Ising model on the stacked honeycomb lattice, with J₁, J₂, J₃ and J₃′

The infinite stacked honeycomb lattice consists of the integer points (x, y, z) with x − y not divisible by 3, with metric R² = x² + xy + y² + 2z². Each site has a spin σ = ±1, and H = Σ J σᵢσⱼ, counting each pair once, with couplings labelled by symmetry class.

class | R² | example | pairs per site
1 | 1 | (1,0,0) to (0,1,0) | 3/2
2 | 2 | (1,0,0) to (1,0,1) | 1
3 | 3 | (0,1,0) to (1,0,1), Δz = ±1 | 3
3′ | 3 | (2,0,0) to (0,1,0), Δz = 0 | 3

Bound the ground-state energy per site, E₀, for (J₁, J₂, J₃, J₃′) = (1, −1, −1, 1), (−3, 1, 1, 2), (−5, 2, −1, 1) and (5, 4, 1, 1).

With spatial averages C = ⟨σᵢσⱼ⟩, the energy per site is E = (3/2)J₁C₁ + J₂C₂ + 3J₃C₃ + 3J₃′C₃′. An inequality that holds in every state of a small cluster can be averaged over all the cluster's symmetry images. That makes it a linear constraint on these moments in any configuration, periodic or not. Below, a, b, c, … are the values on a cluster's sites, in order, and brackets give the classes of their pairs. Each step adds a constraint that the last optimum violates, and minimizes E again. The steps were picked from a wider search, with the final certificate known.

For (1, −1, −1, 1), E = (3/2)C₁ − C₂ − 3C₃ + 3C₃′. Term by term, E ≥ −17/2 at the moments (C₁, C₂, C₃, C₃′) = (−1, 1, 1, −1).
On the equilateral triangle a (2,0,0), b (0,1,0), c (1,0,1) [ac, bc in class 3; ab in 3′], ⟨(a+b−c)²⟩ = 3 − 4C₃ + 2C₃′ ≥ 1, as the sum is odd, so L₁ = 1 − 2C₃ + C₃′ ≥ 0. It was −2 at the last optimum; now linear programming gives E ≥ −11/2 at (−1, 1, 0, −1).
On the triangle a (1,0,0), b (2,0,0), c (0,1,0) [ab, ac in 1; bc in 3′], (a+b+c)² ≥ 1 gives L₂ = 1 + 2C₁ + C₃′ ≥ 0. It was −2; now E ≥ −4 at (0, 1, 0, −1).
On (2,0,0), (0,1,0), (1,2,0) [all pairs in class 3′], (a+b+c)² ≥ 1 gives L₃ = 1 + 3C₃′ ≥ 0. It was −2; now E ≥ −7/2 at (−1/3, 1, 1/3, −1/3).
On (1,0,0), (0,1,0), (1,0,1) [ab in 1; ac in 2; bc in 3], (a+b−c)² ≥ 1 gives L₄ = 1 + C₁ − C₂ − C₃ ≥ 0. It was −2/3; now E ≥ −17/6 at (−1/3, 1/3, 1/3, −1/3).
On a (1,−1,0), b (1,0,0), c (2,0,0), d (0,1,0), e (1,0,1) [ab, bc, bd in 1; be in 2; ae, ce, de in 3; ac, ad, cd in 3′], ⟨(a+b+c+d−e)²⟩ = 5 + 6C₁ − 2C₂ − 6C₃ + 6C₃′ ≥ 1, so L₅ = 2 + 3C₁ − C₂ − 3C₃ + 3C₃′ ≥ 0. It was −4/3; now E ≥ −5/2 at (1/3, 1, 1/3, −1/3).
The certificate is E + 5/2 = (3/4)L₁ + (1/4)L₃ + (1/2)L₅ + (1/2)(1 − C₂), in which no term is negative. From above, a search of periodic cells suggests σ = −1 only where x − y ≡ 1, 2 mod 6 (4-site cell). Per cell 2 of 6, 0 of 4, 4 of 12 and 8 of 12 pairs are antiparallel, which matches the optimum, so E₀ = −5/2.
Relative to the ordering energy (a uniformly random configuration’s energy minus this one’s), 5/2, the gap went 240%, 120%, 60%, 40%, 13%, 0, and dropping one constraint reopens it to 40% (L₁), 20% (L₃) or 13% (L₅). For general couplings the multipliers are (−3J₁ − 6J₃)/4 on L₁, (2J₃ + 4J₃′ − J₁)/4 on L₃, J₁/2 on L₅ and (−J₁ − 2J₂)/2 on (1 − C₂). Varying J₃′ alone, the proof holds for J₃′ ≥ 3/4.

For (−3, 1, 1, 2), E = −(9/2)C₁ + C₂ + 3C₃ + 6C₃′. With L₁ to L₅, E ≥ −21/2 at (1, −1, −1, −1/3).
On the sites of L₂, (b+c−a)² ≥ 1 gives L₆ = 1 − 2C₁ + C₃′ ≥ 0. It was −4/3; now E ≥ −15/2 at (1/3, −1, −1, −1/3).
On the sites of L₁, (a+b+c)² ≥ 1 gives L₇ = 1 + 2C₃ + C₃′ ≥ 0. It was −4/3; now E ≥ −11/2 at (1/3, −1, −1/3, −1/3).
The certificate is E + 11/2 = (3/4)L₃ + (9/4)L₆ + (3/2)L₇ + (1 + C₂). Take σ = −1 only where x − y + 3z ≡ 1, 2 mod 6 (4-site cell). Per cell 2 of 6, 4 of 4, 8 of 12 and 8 of 12 pairs are antiparallel, which matches the optimum, so E₀ = −11/2.
Relative to the ordering energy, 11/2, the gap went 91%, 36%, 0, and dropping one constraint reopens it to 27% (L₃), 55% (L₆) or 36% (L₇). The simpler choice of σ = +1 everywhere has moments (1, 1, 1, 1), so the certificate's nonzero terms are L₃ = 4, L₇ = 4 and 1 + C₂ = 2, and it lies (3/4)·4 + (3/2)·4 + 2 = 11 above the lower bound.

For (−5, 2, −1, 1), E = −(15/2)C₁ + 2C₂ − 3C₃ + 3C₃′. With L₁ to L₇, E ≥ −19/2 at (1, −1, 1, 1).
On the sites of L₄, (a−b+c)² ≥ 1 gives L₈ = 1 − C₁ + C₂ − C₃ ≥ 0. It was −2; now E ≥ −11/2 at (1, 1, 1, 1).
The certificate is E + 11/2 = (1/2)L₁ + (5/2)L₆ + 2L₈ + (1/2)(1 − C₁). Take σ = +1 everywhere. Per cell 0 of 3, 0 of 2, 0 of 6 and 0 of 6 pairs are antiparallel, which matches the optimum, so E₀ = −11/2.
Relative to the ordering energy, 11/2, the gap went 73%, 0, and dropping one constraint reopens it to 4.5% (L₁), 61% (L₆) or 73% (L₈). For general couplings the multipliers are (−J₂ − 3J₃)/2 on L₁, (J₂ + 3J₃ + 6J₃′)/2 on L₆, J₂ on L₈ and (−3J₁ − 4J₂ − 6J₃ − 12J₃′)/2 on (1 − C₁). Varying J₃ alone, the proof holds for −8/3 ≤ J₃ ≤ −5/6.

For (5, 4, 1, 1), E = (15/2)C₁ + 4C₂ + 3C₃ + 3C₃′. With L₁ to L₈, E ≥ −23/2 at (−1, −1, −1, 1).
On the sites of L₄, (a+b+c)² ≥ 1 gives L₉ = 1 + C₁ + C₂ + C₃ ≥ 0. It was −2; now E ≥ −13/2 at (−1/3, −1, 1/3, −1/3).
The certificate is E + 13/2 = (9/4)L₂ + (1/4)L₃ + 3L₉ + (1 + C₂). Take σ = −1 only where x + y + z ≡ 0 mod 2 (4-site cell). Per cell 4 of 6, 4 of 4, 4 of 12 and 8 of 12 pairs are antiparallel, which matches the optimum, so E₀ = −13/2.
Relative to the ordering energy, 13/2, the gap went 77%, 0, and dropping one constraint reopens it to 7.7% (L₂), 7.7% (L₃) or 77% (L₉). As C₁ = −1/3 + (1/2)L₂ − (1/6)L₃, any configuration within ε of E₀ has −1/3 − (2/3)ε ≤ C₁ ≤ −1/3 + (2/9)ε.

The searches whose results were kept took 0.8 s.